Two-mode Dicke model of 20 + 4 qubits with a diamagnetic term

Qubits with Pauli matrices X, Y, Z form groups of N = 20 and 4, and Σₛ sums over group s. They couple to two untruncated modes through q = a + a†, q′ = b + b† and yₛ = ΣₛXᵢ/√Nₛ. In units of a's quantum,
H = a†a + 2.25b†b + 0.25Σ₁Zᵢ + 0.75Σ₂Zᵢ + 0.25q² + 0.25qy₁ + 0.3qy₂ − 0.4q′y₁ + 0.6q′y₂.
Enclose the ground energy E over all spin sectors, and ⟨q²⟩.

Bounds are rounded outwards (lower ones down, upper ones up), and product states' energies are rounded up. Gaps come from the printed numbers.

With |A|² = A†A, a†a = |a − a†|²/4 + q²/4 − 1/2, so the commuting coordinates x = (q, q′, y₁, y₂) have the potential xᵀKx/4, with K = [2, 0, 0.5, 0.6; 0, 2.25, −0.8, 1.2; 0.5, −0.8, 0, 0; 0.6, 1.2, 0, 0]. The qubits' splittings are Δ = 0.5, 1.5. If each group were an oscillator (Holstein–Primakoff), the squared frequencies would be the eigenvalues of diag(1, 2.25, 0.5, 1.5)(K + diag(0, 0, 0.5, 1.5)), so z⁴ − 9.5625z³ + 22.09875z² − 11.50734375z − 0.113653125 = 0 and z ≈ −0.00970, 0.754, 2.43, 6.38. A negative root means that ⟨X⟩ = 0 is unstable at large N, so there is no estimate. A product state with ⟨X⟩ = 0.25, −0.216, and each mode in its best Gaussian state, gives E ≤ −7.796. Ritz's method on 18480 permutation-symmetric states about ⟨X⟩ = 0 gives E ≤ −8.079, a gain of C ≈ 0.283.

From below, subtract |A|²/4 for one operator A on each mode and each qubit, as if the ground state were a Gaussian in x.
For a: A = (a − a†) + 1.379q − 0.016q′ + 0.271y₁ + 0.222y₂. Its commutator leaves (1.379 − 1)/2 = 0.1895.
For b: A = 1.5(b − b†) − 0.024q + 1.425q′ − 0.538y₁ + 0.535y₂. Its commutator leaves (2.1375 − 2.25)/2 = −0.05625.
For a qubit of group 1: A = −icY + 0.74(X − y₁/√20) + (0.18q − 0.238q′ + 0.394y₁ + 0.097y₂)/√20. Its own X has the weight 0.74 + (0.394 − 0.74)/20 = 0.7227, so c = 0.5/0.7227 ≈ 0.69185 makes the commutator supply 0.25Z. In the sum over the group, Σ(X − y/√N)² = N − y² and its cross terms cancel, so the group costs 20(c² + 0.74²)/4 ≤ 5.132.
For a qubit of group 2: A = −icY + 1.296(X − y₂/√4) + (0.25q + 0.401q′ + 0.164y₁ + 1.154y₂)/√4. Its own X has the weight 1.296 + (1.154 − 1.296)/4 = 1.2605, so c = 1.5/1.2605 ≈ 1.1900, and the cost is 4(c² + 1.296²)/4 ≤ 3.096.
Let W's rows be the linear forms in x that end each A. What is left of K is
K + diag(0, 0, 0.74², 1.296²) − WᵀW = [0.002883, −0.001146, 0.001459, 0.000742; −0.001146, 0.001674, −0.001006, 0.001509; 0.001459, −0.001006, 0.002583, 0.000194; 0.000742, 0.001509, 0.000194, 0.002982].
That is positive semidefinite, with the nonzero pivots 0.0029, 0.0012, 0.0017, 1.2e-6, so E ≥ 0.1895 − 0.05625 − 5.132 − 3.096 = −8.09475.

With more digits, and with parts of W left out:
restriction | lower bound | gap/C | time
no x in the modes' A (adiabatic) | −9.629 | 5.5 | 10 ms
W diagonal | −9.557 | 5.2 | 10 ms
no q or q′ in the qubits' A | −8.199 | 0.42 | 10 ms
no y in the modes' A | −8.724 | 2.3 | 10 ms
no restriction | −8.092 | 0.046 | 10 ms

Re-optimized squares give H + 0.05q² ≥ −8.052 and H − 0.05q² ≥ −8.134. Subtracting E ≤ −8.079 and dividing shows 0.54 ≤ ⟨q²⟩ ≤ 1.1 in the ground state, where a's vacuum has 1.

With one thing changed, and C taken afresh in each row:
change | product state's ⟨X⟩ | its energy | oscillator estimate | E | gap/C
mode–qubit couplings × 0.25 | 0, 0 | −7.7928932 | −7.8055312 | [−7.8055138, −7.8055096] | 3.3e-4
× 0.5 | 0, 0 | −7.792893 | −7.846098 | [−7.845753, −7.845675] | 0.0015
× 0.75 | 0, 0 | −7.79289 | −7.92652 | [−7.92381, −7.92311] | 0.0054
× 1.5 | 0.908, −0.888 | −10.764 | unstable | [−10.960, −10.836] | 1.7
× 2 | 0.972, −0.966 | −17.187 | unstable | [−17.308, −17.215] | 3.3
each N × 4 | 0.25, −0.216 | −31.806 | unstable | [−32.133, −32.117] | 0.051
each N × 20 | 0.25, −0.216 | −159.861 | unstable | [−160.203, −160.160] | 0.14